Ising model on the lattice of corner-sharing octahedra, with J₁, J₂, J₂′, J₃ and h

The infinite lattice of corner-sharing octahedra consists of the integer points (x, y, z) with exactly one odd coordinate, with metric R² = x² + y² + z². Each site has a spin σ = ±1, and H = Σ J σᵢσⱼ − Σ h σᵢ, counting each pair once, with couplings labelled by symmetry class.

class | R² | example | pairs per site
1 | 2 | (1,0,0) to (0,1,0) | 4
2 | 4 | (0,1,0) to (2,1,0), ends share 2 class-1 neighbours | 2
2′ | 4 | (−1,0,0) to (1,0,0), ends share 4 class-1 neighbours | 1
3 | 6 | (2,1,0) to (0,0,1) | 8

Bound the ground-state energy per site, E₀, for (J₁, J₂, J₂′, J₃, h) = (5, 2, −2, −1, 6), (10, 2, −1, −5, 38), (−6, 5, 5, 3, 20), (−6, 3, 1, 1, 1), (3, 1, 1, −1, 13) and (6, 4, −1, 1, 12).

With spatial averages M = ⟨σ⟩ and C = ⟨σᵢσⱼ⟩, the energy per site is E = 4J₁C₁ + 2J₂C₂ + J₂′C₂′ + 8J₃C₃ − hM. An inequality that holds in every state of a small cluster can be averaged over all the cluster's symmetry images. That makes it a linear constraint on these moments in any configuration, periodic or not. Below, a, b, c, … are the values on a cluster's sites, in order, and brackets give the classes of their pairs. Each step adds a constraint that the last optimum violates, and minimizes E again. The steps were picked from a wider search, with the final certificate known.

For (5, 2, −2, −1, 6), E = −6M + 20C₁ + 4C₂ − 2C₂′ − 8C₃. Term by term, E ≥ −40 at the moments (M, C₁, C₂, C₂′, C₃) = (1, −1, −1, 1, 1).
On the pair a (0,1,0), b (2,1,0) [in class 2], L₁ = ⟨(1−a)(1−b)⟩ = 1 − 2M + C₂ ≥ 0. It was −2 at the last optimum; now linear programming gives E ≥ −34 at (0, −1, −1, 1, 1).
On the equilateral triangle a (1,0,0), b (0,1,0), c (0,0,1) [all pairs in class 1], ⟨(a+b+c)²⟩ = 3 + 6C₁ ≥ 1, as the sum is odd, so L₂ = 1 + 3C₁ ≥ 0. It was −2; now E ≥ −62/3 at (0, −1/3, −1, 1, 1).
On (2,1,0), (1,2,0), (0,0,1) [ab in class 1; ac, bc in 3], (a+b−c)² ≥ 1 gives L₃ = 1 + C₁ − 2C₃ ≥ 0. It was −4/3; now E ≥ −46/3 at (0, −1/3, −1, 1, 1/3).
On (1,2,0), (0,0,1), (2,0,1) [bc in 2; ab, ac in 3], (b+c−a)² ≥ 1 gives L₄ = 1 + C₂ − 2C₃ ≥ 0. It was −2/3; now E ≥ −44/3 at (1/3, −1/3, −1/3, 1, 1/3).
On the square a (1,0,0), b (0,1,0), c (2,1,0), d (1,2,0) [ab, ac, bd, cd in 1; ad, bc in 2], ⟨(a+b+c+d−1)²⟩ = 5 − 8M + 8C₁ + 4C₂ ≥ 1, so L₅ = 1 − 2M + 2C₁ + C₂ ≥ 0. It was −2/3; now E ≥ −38/3 at (0, −1/3, −1/3, 1, 1/3).
The certificate is E + 38/3 = (11/3)L₂ + 3L₃ + L₄ + 3L₅ + 2(1 − C₂′), in which no term is negative. From above, a search of periodic cells suggests σ = −1 only at (0,1,0), (1,2,0), (0,3,0), (0,0,1), (1,2,2), (0,0,3), with periods (2,0,2), (2,0,−2), (0,4,0) (12-site cell). Per cell 32 of 48, 16 of 24, 0 of 12 and 32 of 96 pairs are antiparallel, which matches the optimum, so E₀ = −38/3.
Relative to the ordering energy (a uniformly random configuration’s energy minus this one’s), 38/3, the gap went 216%, 168%, 63%, 21%, 16%, 0, and dropping one constraint reopens it to 58% (L₂), 32% (L₃), 5.3% (L₄) or 16% (L₅). For general couplings the multipliers are (8J₁ + 4J₂ + 8J₃ − 3h)/6 on L₂, (h − 4J₂ − 8J₃)/2 on L₃, (4J₂ − h)/2 on L₄, h/2 on L₅ and −J₂′ on (1 − C₂′). Varying J₃ alone, the proof holds for −15/4 ≤ J₃ ≤ −1/4. Below −15/4 the structure is beaten by σ = −1 only at (2,1,0), (2,3,0), (0,0,1), (1,2,2), (3,2,2), (0,0,3), with periods (4,0,0), (0,4,0), (0,0,4) (24-site cell), with moments (1/2, 0, 0, 1, 1/2).

For (10, 2, −1, −5, 38), E = −38M + 40C₁ + 4C₂ − C₂′ − 40C₃. With L₁ to L₅, E ≥ −55 at (1, 0, 1, 1, 1/2).
On (1,0,0), (0,1,0) [in class 1], L₆ = ⟨(1−a)(1−b)⟩ = 1 − 2M + C₁ ≥ 0. It was −1; now E ≥ −40 at (1/2, 0, 0, 1, 1/2).
The certificate is E + 40 = (3/2)L₁ + 20L₃ + (5/2)L₅ + 15L₆ + (1 − C₂′). Take σ = −1 only at (2,1,0), (2,3,0), (0,0,1), (1,2,2), (3,2,2), (0,0,3), with periods (4,0,0), (0,4,0), (0,0,4) (24-site cell). Per cell 48 of 96, 24 of 48, 0 of 24 and 48 of 192 pairs are antiparallel, which matches the optimum, so E₀ = −40.
Relative to the ordering energy, 40, the gap went 38%, 0, and dropping one constraint reopens it to 58% (L₃), 4.2% (L₅) or 38% (L₆). Dropping just L₁ costs nothing. The simpler choice of σ = −1 only where 2x + z ≡ 0 mod 4 (6-site cell) has moments (1/3, −1/3, 1/3, 1, 1/3), so the certificate's nonzero term is L₁ = 2/3, and it lies (3/2)·(2/3) = 1 above the lower bound.

For (−6, 5, 5, 3, 20), E = −20M − 24C₁ + 10C₂ + 5C₂′ + 24C₃. With L₁ to L₆, E ≥ −63 at (1, 1, 1, −1, −1).
On (2,1,0), (0,0,1) [in class 3], L₇ = ⟨(1−a)(1−b)⟩ = 1 − 2M + C₃ ≥ 0. It was −2, but (0, 1, −1, −1, −1) still reaches −63.
On (1,0,0), (2,1,0), (0,0,1) [ab, ac in 1; bc in 3], (b+c−a)² ≥ 1 gives L₈ = 1 − 2C₁ + C₃ ≥ 0. It was −2; now E ≥ −39 at (0, 0, −1, −1, −1).
On (1,2,0), (0,0,1), (2,1,2) [all pairs in class 3], (a+b+c)² ≥ 1 gives L₉ = 1 + 3C₃ ≥ 0. It was −2; now E ≥ −31 at (1/3, 1/3, −1/3, −1, −1/3).
On (−1,0,0), (1,0,0) [in class 2′], L₁₀ = ⟨(1−a)(1−b)⟩ = 1 − 2M + C₂′ ≥ 0. It was −2/3, but (0, 1/3, −1, −1, −1/3) still reaches −31.
On (1,0,0), (0,1,0), (2,1,0) [ab, ac in 1; bc in 2], (b+c−a)² ≥ 1 gives L₁₁ = 1 − 2C₁ + C₂ ≥ 0. It was −2/3; now E ≥ −83/3 at (1/3, 1/3, −1/3, −1/3, −1/3).
On the tetrahedron a (2,1,0), b (0,0,1), c (0,2,1), d (2,1,2) [ad, bc in 2; ab, ac, bd, cd in 3], ⟨(a+b+c+d−1)²⟩ = 5 − 8M + 4C₂ + 8C₃ ≥ 1, so L₁₂ = 1 − 2M + C₂ + 2C₃ ≥ 0. It was −2/3; now E ≥ −73/3 at (0, 1/3, −1/3, −1, −1/3).
On a (2,0,−1), b (0,−1,0), c (1,0,0), d (0,1,0), e (2,0,1) [ac, bc, cd, ce in 1; ae, bd in 2′; ab, ad, be, de in 3], ⟨(a+b−2c+d+e−1)²⟩ = 9 − 4M − 16C₁ + 4C₂′ + 8C₃ ≥ 1, so L₁₃ = 2 − M − 4C₁ + C₂′ + 2C₃ ≥ 0. It was −1; now E ≥ −59/3 at (1/3, 1/3, −1/3, −1/3, 0).
The certificate is E + 59/3 = (1/3)L₁₀ + (8/3)L₁₁ + (22/3)L₁₂ + (14/3)L₁₃. Take σ = −1 only where x + y − z ≡ 0 mod 3 (9-site cell). Per cell 12 of 36, 12 of 18, 6 of 9 and 36 of 72 pairs are antiparallel, which matches the optimum, so E₀ = −59/3.
Relative to the ordering energy, 59/3, the gap went 220%, 220%, 98%, 58%, 58%, 41%, 24%, 0, and dropping one constraint reopens it to 0.68% (L₁₀), 12% (L₁₁), 25% (L₁₂) or 24% (L₁₃). For general couplings the multipliers are h − 2J₁ − 2J₂ − 2J₂′ − 4J₃ on L₁, (4J₁ + 4J₂ + 5J₂′ − h)/3 on L₁₀, (2J₁ + 8J₂ + 4J₂′ − 2h)/3 on L₁₁, (4J₁ + 4J₂ + 2J₂′ + 12J₃ − h)/3 on L₁₂ and (h − 4J₁ − 4J₂ − 2J₂′)/3 on L₁₃. Varying J₂ alone, the proof holds for 19/4 ≤ J₂ ≤ 5.

For (−6, 3, 1, 1, 1), E = −M − 24C₁ + 6C₂ + C₂′ + 8C₃. With L₁ to L₁₃, E ≥ −38/3 at (0, 1/3, −1/3, 0, −1/3).
On the sites of L₁₃, ⟨(a+b−c+d+e)²⟩ = 5 − 8C₁ + 4C₂′ + 8C₃ ≥ 1, so L₁₄ = 1 − 2C₁ + C₂′ + 2C₃ ≥ 0. It was −1/3; now E ≥ −62/5 at (1/5, 2/5, −1/5, 1/5, −1/5).
The certificate is E + 62/5 = (26/5)L₈ + (28/5)L₁₁ + (2/5)L₁₂ + (1/5)L₁₃ + (4/5)L₁₄. Take σ = −1 only at (1,0,0), (0,1,0), (0,0,1), (1,0,2), (0,3,2), (0,0,3), with periods (2,0,2), (2,0,−2), (0,4,0) (12-site cell). Per cell 16 of 48, 16 of 24, 4 of 12 and 64 of 96 pairs are antiparallel, and the moments are (0, 1/3, −1/3, 1/3, −1/3), so −62/5 ≤ E₀ ≤ −37/3. The gap, (1/5)·(1/3) = 1/15, comes from L₁₃ = 1/3. The search did not close it.
Relative to the ordering energy, 37/3, the gap went 2.7%, 0.54%, and dropping one constraint widens it to 30% (L₈), 46% (L₁₁), 2.7% (L₁₂), 1.4% (L₁₃) or 2.7% (L₁₄). The simpler choice of σ = −1 only where x + y − z ≡ 0 mod 3 (9-site cell) has moments (1/3, 1/3, −1/3, −1/3, 0), so the certificate's nonzero term is L₈ = 1/3, and it lies (26/5)·(1/3) = 26/15 above the lower bound.

For (3, 1, 1, −1, 13), E = −13M + 12C₁ + 2C₂ + C₂′ − 8C₃. With L₁ to L₁₄, E ≥ −32/3 at (1/3, −1/3, 1/3, −1/3, 1/3).
On the tetrahedron a (−1,0,0), b (1,0,0), c (0,1,0), d (0,0,1) [ac, ad, bc, bd, cd in 1; ab in 2′], ⟨(a+b+c+d−1)²⟩ = 5 − 8M + 10C₁ + 2C₂′ ≥ 1, so L₁₅ = 2 − 4M + 5C₁ + C₂′ ≥ 0. It was −4/3; now E ≥ −21/2 at (1/2, 0, 0, 0, 1/2).
On the regular octahedron a (0,0,−1), b (0,−1,0), c (−1,0,0), d (1,0,0), e (0,1,0), f (0,0,1) [ab, ac, ad, ae, bc, bd, bf, ce, cf, de, df, ef in 1; af, be, cd in 2′], ⟨(a+b+c+d+e+f−3)²⟩ = 15 − 36M + 24C₁ + 6C₂′ ≥ 1, so L₁₆ = 7 − 18M + 12C₁ + 3C₂′ ≥ 0. It was −2; now E ≥ −59/6 at (1/2, 0, 0, 2/3, 1/2).
The certificate is E + 59/6 = (3/4)L₁ + 4L₃ + (5/4)L₅ + (3/2)L₆ + (1/3)L₁₆. Take σ = −1 only at (0,0,−1), (2,1,0), (0,3,0), (0,0,1), (1,2,2), (3,2,2), with periods (4,0,0), (2,4,0), (2,0,4) (24-site cell). Per cell 48 of 96, 24 of 48, 4 of 24 and 48 of 192 pairs are antiparallel, which matches the optimum, so E₀ = −59/6.
Relative to the ordering energy, 59/6, the gap went 8.5%, 6.8%, 0, and dropping one constraint reopens it to 36% (L₃), 8.5% (L₅), 1.7% (L₆) or 6.8% (L₁₆). Dropping just L₁ costs nothing. As M = 1/2 − (1/4)L₁ + (1/4)L₅ − (1/2)L₆, any configuration within ε of E₀ has 1/2 − (1/3)ε ≤ M ≤ 1/2 + (1/5)ε.

For (6, 4, −1, 1, 12), E = −12M + 24C₁ + 8C₂ − C₂′ + 8C₃. With L₁ to L₁₆, E ≥ −47/3 at (−1/3, −1/3, −1, 1, −1/3).
On the sites of L₁₁, (a+b+c)² ≥ 1 gives L₁₇ = 1 + 2C₁ + C₂ ≥ 0. It was −2/3; now E ≥ −43/3 at (0, −1/3, −1/3, 1, −1/3).
On a (1,0,0), b (0,1,0), c (2,1,0), d (1,2,0), e (0,0,1), f (2,0,1) [ab, ac, ae, af, bd, be, cd, cf in 1; ad, bc, ef in 2; bf, ce, de, df in 3], ⟨(a+b+c+d+e+f−1)²⟩ = 7 − 12M + 16C₁ + 6C₂ + 8C₃ ≥ 1, so L₁₈ = 3 − 6M + 8C₁ + 3C₂ + 4C₃ ≥ 0. It was −2; now E ≥ −31/3 at (0, −1/3, −1/3, 1, 1/6).
On a (1,0,0), b (0,1,0), c (2,1,0), d (1,2,0), e (0,0,1), f (2,0,1), g (0,2,1), k (1,0,2), l (0,1,2), add these lines, whose means follow the arrows:
  −2(c + d + f + g + k + l) − 4(a + b + e) → −24M
  8(ab + ae + be) + 5(ac + af + bd + bg + ek + el) + 3(cd + cf + dg + fk + gl + kl) → 72C₁
  4(ad + ak + bc + bl + ef + eg) → 24C₂
  3(ag + al + bf + bk + ce + de) + cg + ck + df + dl + fl + gk → 24C₃
Over 2⁹ states the least sum is −24, so L₁₉ = 1 − M + 3C₁ + C₂ + C₃ ≥ 0. It was −1/6; now E ≥ −29/3 at (1/6, −1/3, 0, 1, 1/6).
The certificate is E + 29/3 = (2/3)L₂ + L₅ + L₁₈ + 4L₁₉ + (1 − C₂′). Take σ = −1 only at (0,1,0), (0,3,0), (0,0,1), (2,0,1), (2,2,1), (1,2,2), (3,2,2), (0,0,3), (2,0,3), (2,2,3), with periods (4,0,0), (0,4,0), (0,0,4) (24-site cell). Per cell 64 of 96, 24 of 48, 0 of 24 and 80 of 192 pairs are antiparallel, which matches the optimum, so E₀ = −29/3.
Relative to the ordering energy, 29/3, the gap went 62%, 48%, 6.9%, 0, and dropping one constraint reopens it to 2.0% (L₂), 2.3% (L₅), 9.7% (L₁₈) or 6.9% (L₁₉). For general couplings the multipliers are (8J₁ − 12J₂ − 8J₃ + h)/6 on L₂, (4J₂ − 24J₃ + h)/4 on L₅, (8J₃ + h − 4J₂)/4 on L₁₈, 4J₂ − h on L₁₉ and −J₂′ on (1 − C₂′). Varying h alone, the proof holds for 8 ≤ h ≤ 16. Below 8 the structure is beaten by σ = −1 only at (0,1,0), (1,2,0), (0,3,0), (0,0,1), (1,2,2), (0,0,3), with periods (2,0,2), (2,0,−2), (0,4,0) (12-site cell), with moments (0, −1/3, −1/3, 1, 1/3).

The searches whose results were kept took 1 s.